The equation of state of the t–J model on a chain with four-rings, pentagons and four sites per cell

Spin-½ electrons move on an infinite one-dimensional lattice with sites A, B, C and D in each cell, and the operators c are projected so that no site is doubly occupied. Each cell's bonds, with the far end's cell offset in brackets, are of five types:
  α: A–B, C–D
  β: A–C
  γ: B–D
  δ: A–A(1), C–C(1)
  ζ: B–D(1)
Coordination numbers are 4 for A and C, and 3 for B and D.

  H = Σ_bonds [−t T_ij + J(S_i·S_j − (1/4) n_i n_j)],

with T_ij = Σ_σ (c†_iσ c_jσ + h.c.), n_i = n_i↑ + n_i↓ and S_i the spin at i. Here t = 1 and J = 0.5. Let e(n) be the ground-state energy per site at n electrons per site. What do bounds on it prove about the chemical potential, the charge gap at n = 3/4 and phase separation?

Bounds are rounded outwards (lower ones down, upper ones up), the lines' intercepts down and trial values Φ up. Percentages come from the printed numbers.

Lower bounds come from Anderson's argument. In a symmetry-averaged state equivalent terms have equal means, so one cell of H − μ Σ n_i has the same mean as any cluster operator h with the same total coefficient for each type of term. That mean is at least the lowest level of h over all particle numbers, or the sum of these if several clusters share h. The equivalent sites are A ~ C and B ~ D. The coefficients are optimized on the sites A0 B0 C0 D0 D1 (I) and A0 A1 B1 C1 A2 (II), and then on A0 B0 C0 A1 B1 C1 D1 A2 C2 D2, there with T_ij and S_i·S_j allowed on further pairs, in 7 s a point. Sites are named by position, so B1 is site B of cell 1. Upper bounds are from matrix-product states of bond dimension up to 56. The gap between the two is given relative to the energy that the upper bound gains over uncorrelated sites, filled at random.

At n = 3/4, with sites numbered from 1 as listed, the coefficients on five sites, at μ = 1.24, round to
  h on I = −0.87 T_12 − 0.55 T_34 − 0.44 T_13 − T_24 − T_25 + 0.4 S_1·S_2 + 0.19 S_3·S_4 + 0.15 S_1·S_3 + 0.5 S_2·S_4 + 0.5 S_2·S_5 − 0.42 n_1 n_2 − 0.07 n_3 n_4 − 0.055 n_1 n_3 − 0.125 n_2 n_4 − 0.125 n_2 n_5 − 0.1 n_1 − 0.31 n_3 − 1.15 n_2 − 0.64 n_4 − 0.46 n_5.
  h on II = −0.58 T_23 − 0.56 T_24 − 2(T_12 + T_25)/2 + 0.41 S_2·S_3 + 0.35 S_2·S_4 + (S_1·S_2 + S_2·S_5)/2 + 0.24 n_2 n_3 − 0.07 n_2 n_4 − 0.25(n_1 n_2 + n_2 n_5)/2 − 0.49(n_1 + n_5)/2 − 1.6 n_2 + 0.02 n_4 − 0.23 n_3.
With 0, 1, 2, … electrons the lowest levels are about 0.00, −2.56, −3.90, −4.370, −4.367, −4.20 on I; 0.00, −2.68, −3.437, −3.436, −3.433, −3.05 on II. The proved minima give e ≥ [−4.3696 − 3.4370 + 1.24 × 3]/4 ≥ −1.022. A separate certificate, not shown, has less rounded coefficients, and its own minima over all particle numbers give −1.020.

The table's other lower bounds, including all those on 10 sites, come from separate certificates that are not shown. Unless stated otherwise, what follows uses the better lower bound in each row. Each certificate holds at every density, as a line of slope μ below e(n).
n | lower bound, 5 sites | lower bound, 10 sites | upper bound | uncorrelated sites | gap | the better bound's line
1/8 | −0.453 | −0.435 | −0.411 | −0.003 | 5.9% | −0.054 − 3.053n
1/4 | −0.824 | −0.736 | −0.690 | −0.014 | 6.8% | −0.353 − 1.533n
3/8 | −1.100 | −0.888 | −0.833 | −0.031 | 6.9% | −0.533 − 0.949n
1/2 | −1.172 | −0.967 | −0.890 | −0.055 | 9.2% | −0.854 − 0.226n
7/12 | −1.160 | −0.978 | −0.887 | −0.074 | 11% | −0.974 − 0.008n
5/8 | −1.142 | −0.971 | −0.875 | −0.085 | 12% | −1.21 + 0.382n
3/4 | −1.020 | −0.890 | −0.814 | −0.123 | 11% | −1.562 + 0.895n
5/6 | −0.898 | −0.795 | −0.732 | −0.152 | 11% | −1.988 + 1.431n
7/8 | −0.816 | −0.733 | −0.681 | −0.167 | 10% | −2.105 + 1.567n
Exactly, e(0) = 0.

Since e is convex, its slopes on either side of n lie between those of any chords to a lower and a higher density. The best chords give:
  n = 1/8: μ ≥ (−0.435 − 0)/0.125 ≥ −3.48 and μ ≤ (−0.690 + 0.435)/0.125 ≤ −2.04
  n = 1/4: μ ≥ (−0.736 + 0.411)/0.125 ≥ −2.60 and μ ≤ (−0.833 + 0.736)/0.125 ≤ −0.77
  n = 3/8: μ ≥ (−0.888 + 0.690)/0.125 ≥ −1.59 and μ ≤ (−0.890 + 0.888)/0.125 ≤ −0.01
  n = 1/2: μ ≥ (−0.967 + 0.833)/0.125 ≥ −1.08 and μ ≤ (−0.814 + 0.967)/0.25 ≤ 0.62
  n = 7/12: μ ≥ (−0.978 + 0.833)/(5/24) ≥ −0.70 and μ ≤ (−0.814 + 0.978)/(1/6) ≤ 0.99
  n = 5/8: μ ≥ (−0.971 + 0.833)/0.25 ≥ −0.56 and μ ≤ (−0.732 + 0.971)/(5/24) ≤ 1.15
  n = 3/4: μ ≥ (−0.890 + 0.890)/0.25 ≥ 0.00 and μ ≤ (−0.681 + 0.890)/0.125 ≤ 1.68
  n = 5/6: μ ≥ (−0.795 + 0.875)/(5/24) ≥ 0.38 and μ ≤ (−0.681 + 0.795)/(1/24) ≤ 2.74
  n = 7/8: μ ≥ (−0.733 + 0.814)/0.125 ≥ 0.64
The charge gap at n = 3/4, the jump of the slope, is at most 1.68 − 0.00 = 1.68. Chords cannot show that it is positive.

If two densities coexist, e is linear between them. That rules out these pairs, and any that enclose them:
  0 and 1/4: mixed with weights 1/2 and 1/2, they have energy at least −0.368, but e(1/8) ≤ −0.411;
  1/8 and 3/8: mixed with weights 1/2 and 1/2, they have energy at least −0.662, but e(1/4) ≤ −0.690;
  1/4 and 7/12: mixed with weights 5/8 and 3/8, they have energy at least −0.827, but e(3/8) ≤ −0.833;
  3/8 and 3/4: mixed with weights 2/3 and 1/3, they have energy at least −0.889, but e(1/2) ≤ −0.890;
  1/2 and 7/8: mixed with weights 1/3 and 2/3, they have energy at least −0.811, but e(3/4) ≤ −0.814.

At a given μ the density minimizes e − μn. A line a + sn and a trial value Φ of e − μn then require a + (s − μ)n ≤ Φ.
  At μ = −2 the state with n = 1/4 reaches −0.190, so n ≥ (−0.190 + 0.054)/(−3.053 + 2) ≥ 0.12 and n ≤ (−0.190 + 0.533)/(−0.949 + 2) ≤ 0.33.
  At μ = −1 the state with n = 3/8 reaches −0.458, so n ≥ (−0.458 + 0.353)/(−1.533 + 1) ≥ 0.19 and n ≤ (−0.458 + 0.854)/(−0.226 + 1) ≤ 0.52.
  At μ = −0.5 the state with n = 3/8 reaches −0.645, so n ≥ (−0.645 + 0.353)/(−1.533 + 0.5) ≥ 0.28 and n ≤ (−0.645 + 1.210)/(0.382 + 0.5) ≤ 0.65.
  At μ = 0.5 the state with n = 3/4 reaches −1.189, so n ≥ (−1.189 + 0.854)/(−0.226 − 0.5) ≥ 0.46 and n ≤ (−1.189 + 1.988)/(1.431 − 0.5) ≤ 0.86.